The hyperfine ground state of a donor with 41 nuclei

A spin 1/2, S₁, has H = Σ A S₁·I (model values, MHz) with 1 × ³¹P (I = 1/2, A = 60), 4 × ²⁹Si (I = 1/2, A = 50), 6 × ²⁹Si (I = 1/2, A = 40), 6 × ²⁹Si (I = 1/2, A = 20) and 24 × ²⁹Si (I = 1/2, A = 12). Bound the lowest energy E₀.

Bounds are rounded outwards (lower ones down, upper ones up), term by term in the sums for δ. Errors come from the printed bounds.

E₀ is at least the sum of the minima of H's parts, and for spins a ≤ b a dot product lies between −a(b+1) and ab. Nucleus by nucleus, E₀ ≥ −60×(1/2)×(1/2 + 1) − 4×50×(1/2)×(1/2 + 1) − 6×40×(1/2)×(1/2 + 1) − 6×20×(1/2)×(1/2 + 1) − 24×12×(1/2)×(1/2 + 1) = −681.

Call the groups' total spins S₂ to S₆. A star of bonds has no sign problem, so by Perron–Frobenius the ground state has each at its largest size, K = 1/2 for S₂, 4×1/2 = 2 for S₃, 6×1/2 = 3 for S₄, 6×1/2 = 3 for S₅ and 24×1/2 = 12 for S₆. Lieb–Mattis gives its total spin, S = |1/2 + 2 + 3 + 3 + 12 − 1/2| = 20. The collinear state gives E₀ ≤ −(1/2)×(60×1/2 + 50×2 + 40×3 + 20×3 + 12×12) = −227, and group by group E₀ ≥ −60×(1/2)×(1/2 + 1) − 50×(1/2)×(2 + 1) − 40×(1/2)×(3 + 1) − 20×(1/2)×(3 + 1) − 12×(1/2)×(12 + 1) = −318.

Slice the couplings into nested layers, each with one coupling to a sum of spins S(…):
  10 S₁·S₂ ≥ −10×(1/2)×(1/2 + 1) = −7.5
  10 S₁·S(2,3) ≥ −10×(1/2)×(5/2 + 1) = −17.5
  20 S₁·S(2,3,4) ≥ −20×(1/2)×(11/2 + 1) = −65
  8 S₁·S(2,3,4,5) ≥ −8×(1/2)×(17/2 + 1) = −38
  12 S₁·S(2…6) ≥ −12×(1/2)×(41/2 + 1) = −129
So E₀ ≥ −257.

For spin 1/2 and A > 0 the ground state has every group up and the central spin down, mixed with single flip-flops. Its energy is −ΣAK/2 − δ, where the secular equation reads δ = Σ A²K/(2ΣAK + 2δ − A). Here 2ΣAK = 908 and A²K = 60²×1/2 = 1800, 50²×2 = 5000, 40²×3 = 4800, 20²×3 = 1200, 12²×12 = 1728. The right side falls with δ, so upper and lower bounds alternate, starting from half the largest A:
  δ ≤ 30 gives δ ≥ 1800/908 + 5000/918 + 4800/928 + 1200/948 + 1728/956 ≥ 1.98 + 5.44 + 5.17 + 1.26 + 1.8 = 15.65
  δ ≥ 15.65 gives δ ≤ 1800/879.3 + 5000/889.3 + 4800/899.3 + 1200/919.3 + 1728/927.3 ≤ 2.05 + 5.63 + 5.34 + 1.31 + 1.87 = 16.2
  δ ≤ 16.2 gives δ ≥ 1800/880.4 + 5000/890.4 + 4800/900.4 + 1200/920.4 + 1728/928.4 ≥ 2.044 + 5.615 + 5.33 + 1.303 + 1.861 = 16.153
  δ ≥ 16.153 gives δ ≤ 1800/880.306 + 5000/890.306 + 4800/900.306 + 1200/920.306 + 1728/928.306 ≤ 2.045 + 5.617 + 5.332 + 1.304 + 1.862 = 16.16
So E₀ ≥ −(908/4 + 16.16) = −243.16, and E₀ ≤ −243.153.

From above, couple spins of sizes a and b to c (a ⊗ b → c), step by step. In a coupled state Sᵢ acts as gᵢS(X) (projection theorem), with g = 1 at first. Joining X to Y adds the energy G times the product S(X)·S(Y), where G = Σ A gᵢgⱼ over the bonds between them:
  Align S(2…6) to 41/2: g = 1/41 for spin 1/2, 4/41 for spin 2, 6/41 for spin 3 and 24/41 for spin 12.
  S₁ with S(2…6), 1/2 ⊗ 41/2 → 20: product (420 − 0.75 − 440.75)/2 = −10.75, G = 60×(1/41) + 50×(4/41) + 40×(6/41) + 20×(6/41) + 12×(24/41) = 908/41, energy −9761/41.
So E₀ ≤ −9761/41, with S = 20.

Diagonalizing 6 states certifies −243.1576 ≤ E₀ ≤ −243.1575 MHz. Measured from the upper end, and relative to the 16.1575 that it gains below the collinear state, the errors are 2710% for nuclei, 463% for groups, 86% for layers, 0.015% for δ's lower bound on E₀ and 31% for the coupled state. At total Sᶻ = 20, ⟨Sᶻ⟩ ≈ −0.465 for S₁, 0.496 for S₂, 1.988 for S₃, 2.989 for S₄, 2.997 for S₅ and 11.996 for S₆, which add up to it apart from rounding.